A two-dimensional electron and a repulsive charge in a magnetic field: moment bounds

In effective atomic units H = ½(p + A)² + 1/r in the continuum plane, with A_φ = r and no spin. Enclose E, the lowest level that goes as e^(imφ) with m = −1.

Bounds are rounded outwards (lower ones down, upper ones up). Gaps and percentages come from the printed numbers.

The radial potential is 0.5/r² + 1/r − 1 + ½r². Without the charge, the lowest radial function is g = r exp(−½r²), at 1. Write E = 1 − b. Then b < 0, and g as a trial gives b ≥ −0.887 > −1.

The true radial function ψ is positive, so μⱼ = ∫rʲgψ dr are moments of a positive measure. Testing the equation against rʲg gives (b + j)μⱼ₊₁ = −μⱼ + ½j(j + 2)μⱼ₋₁. From μ₀ = 1,
  μ₁ = −1/b
  μ₂ = (−μ₁ + (3/2)μ₀)/(b + 1) = (2 + 3b)/[2b(1 + b)]
  μ₃ = (−μ₂ + 4μ₁)/(b + 2) = (−10 − 11b)/[2b(1 + b)(2 + b)]
  μ₄ = (−μ₃ + (15/2)μ₂)/(b + 3) = (80 + 142b + 45b²)/[4b(1 + b)(2 + b)(3 + b)]
  μ₅ = (−μ₄ + 12μ₃)/(b + 4) = (−800 − 1174b − 309b²)/[4b(1 + b)(2 + b)(3 + b)(4 + b)]
  μ₆ = (−μ₅ + (35/2)μ₄)/(b + 5) = (12800 + 25028b + 11888b² + 1575b³)/[8b(1 + b)(2 + b)(3 + b)(4 + b)(5 + b)]

So every Hankel determinant of the moments is positive. Each is cleared of positive factors here, and solved within the interval left so far.
  μ₀μ₂ − μ₁²: −2 + 3b² > 0, so b ≤ −0.81649.
  μ₁μ₃ − μ₂²: 12 + 14b − 8b² − 9b³ > 0, so b ≥ −0.83172.
  3×3, from μ₀ to μ₄: −32 + 40b + 276b² + 168b³ − 222b⁴ − 239b⁵ − 54b⁶ > 0, so b ≤ −0.82758.
  3×3, from μ₁ to μ₅: 5600 + 21984b + 27352b² + 360b³ − 27492b⁴ − 23830b⁵ − 7889b⁶ − 918b⁷ > 0, so b ≥ −0.82800.
  4×4, from μ₀ to μ₆: 646400 + 3472384b + 5865280b² − 368320b³ − 12971232b⁴ − 15127360b⁵ − 2653912b⁶ + 8497208b⁷ + 8796096b⁸ + 4137540b⁹ + 1065147b¹⁰ + 144696b¹¹ + 8100b¹² > 0, so b ≤ −0.82785.

To illustrate, take b a little off the final result. At b = −0.84, μ₁ to μ₃ are 1.19048, 1.93452 and 2.43740, and the matrix from μ₁ has pivots 1.19 and −0.71. At b = −0.82, μ₁ to μ₄ are 1.21951, 1.55827, 2.81338 and 4.07047, and the matrix from μ₀ has pivots 1.00, 0.0711 and −10. So both are excluded.

Exact root isolation continues this, with abs(b) taken at the last upper bound:
last moment | degree in b | b ≥ | b ≤ | gap/abs(b) | seconds
μ₂ | 2 | −0.887 | −0.816 | 0.086 | <0.001
μ₃ | 3 | −0.832 | −0.816 | 0.019 | <0.001
μ₄ | 6 | −0.8318 | −0.8275 | 0.0052 | 0.003
μ₅ | 7 | −0.82800 | −0.82758 | 5.1e-4 | 0.003
μ₆ | 12 | −0.82800 | −0.82785 | 1.8e-4 | 0.007
μ₇ | 14 | −0.827873 | −0.827853 | 2.4e-5 | 0.007
μ₈ | 20 | −0.8278725 | −0.8278658 | 8.1e-6 | 0.01
μ₉ | 22 | −0.8278670 | −0.8278658 | 1.4e-6 | 0.02
μ₁₀ | 30 | −0.82786692 | −0.82786655 | 4.5e-7 | 0.04
So 1.82786655 ≤ E ≤ 1.82786692. First-order theory gives b ≈ −Γ(3/2)/Γ(2) ≈ −0.8862, which overstates the repulsion by 7.0%.